Six quantum particles joined as a network of 7 bonds: bounds from springs

Six distinguishable particles of mass 1, except that number 4 has mass 4, move in the three-dimensional continuum at zero total momentum. They are bonded along 15, 24, 25, 34, 35, 45, 56, and H = Σpᵢ²/2mᵢ + Σ_bonds v(r), with ħ = 1. Bound the ground-state energy E for v = √r and v = r.

Bounds are rounded outwards (lower ones down, upper ones up), and the constants in their formulas in the safe direction. Percentages come from the printed numbers.

If the kinetic energy is at least Σap², with each p conjugate to its bond, then E is at least the sum of the lowest levels e(a) of ap² + v. The naive split divides each particle's 1/2m equally among its bonds. Any springs kr²/2 on the bonds give a split that wastes nothing: if their ground state has ⟨r²⟩ = (3/2)D on a bond, then a = kD²/2 and p = Σₗ⟨rₗ·r⟩pₗ/⟨r²⟩ (optimized Hall–Post). In the tables D, a and e are rounded down in turn, and sums count each bond of a row. For k = 1 the normal modes' z = ω² solve (z − 1)(z − 2)(4z³ − 35z² + 73z − 36) = 0, and are 0.723, 1, 2, 2.10, 5.93, so Σω = ΣD ≈ 7.15.
bonds | naive a | D | a
15, 56 | 1/2 + 1/10 = 3/5 | 1.28307 | 0.82313
24, 34 | 1/4 + 1/24 = 7/24 | 0.87591 | 0.38360
25, 35 | 1/4 + 1/10 = 7/20 | 1.05906 | 0.56080
45 | 1/24 + 1/10 = 17/120 | 0.71208 | 0.25352

For v = √r, scaling gives e(a) ≥ 1.83339 a^(1/5). The best springs obey k ∝ 1/D^(3/4), solved by iteration (0.05 s) and rounded.
bond | naive e | e at k = 1 | tuned k | D | a | e
15 (×2) | 1.655 | 1.76339 | 0.55 | 1.70647 | 0.80081 | 1.75372
24 (×2) | 1.432 | 1.51366 | 0.84 | 0.97207 | 0.39686 | 1.52399
25 (×2) | 1.486 | 1.63311 | 0.71 | 1.21673 | 0.52555 | 1.61204
45 | 1.240 | 1.39334 | 1 | 0.77556 | 0.30074 | 1.44176
Summing over bonds gives E ≥ 10.386 (naive), 11.21366 (k = 1) and 11.22126 (tuned k). Parabolas α + 0.277 kr²/2 that touch v lie above it, so envelope theory gives Σα + (3/2)Σω ≤ 7.126 + 9.021 × √0.277, and E ≤ 11.874. A Gaussian with variances sD has ⟨H⟩ ≤ 2.2551/s + 9.0162 s^(1/4), so E ≤ 11.272 at s = 1. Write it as exp(−ρ²/4s). Any function of this hyperradius ρ sees at most −0.60136∇² + 4.6397 √ρ in 15 dimensions, the operator that reproduces those terms, so E ≤ 11.259. A sum of 50 Gaussians reaches 11.236 (13 s).
Thus 11.22126 ≤ E ≤ 11.236. Relative to the best upper bound, the three splits fall short by 7.6%, 0.20% and 0.13%, and the envelope misses by 5.7%. Tuning the springs closes 34% of the gap left at k = 1.

For v = r, scaling gives e(a) ≥ 2.3381 a^(1/3). The best springs obey k ∝ 1/√D, solved by iteration (0.05 s) and rounded.
bond | naive e | e at k = 1 | tuned k | D | a | e
15 (×2) | 1.972 | 2.19121 | 0.7 | 1.52160 | 0.81034 | 2.17981
24 (×2) | 1.550 | 1.69885 | 0.9 | 0.93333 | 0.39199 | 1.71114
25 (×2) | 1.647 | 1.92811 | 0.81 | 1.15386 | 0.53921 | 1.90304
45 | 1.218 | 1.47979 | 1 | 0.75088 | 0.28191 | 1.53308
Summing over bonds gives E ≥ 11.556 (naive), 13.11613 (k = 1) and 13.12106 (tuned k). Parabolas α + 0.923 kr²/2 that touch v lie above it, so envelope theory gives Σα + (3/2)Σω ≤ 4.631 + 9.646 × √0.923, and E ≤ 13.899. A Gaussian with variances sD has ⟨H⟩ ≤ 2.41141/s + 11.8313 √s, so E ≤ 13.159 at s = 0.55. Functions of its hyperradius see at most −0.643043∇² + 3.10614 ρ in 15 dimensions, so E ≤ 13.149. A sum of 50 Gaussians reaches 13.132 (2.7 s).
Thus 13.12106 ≤ E ≤ 13.132. Relative to the best upper bound, the three splits fall short by 12%, 0.12% and 0.083%, and the envelope misses by 5.8%. Tuning the springs closes 31% of the gap left at k = 1.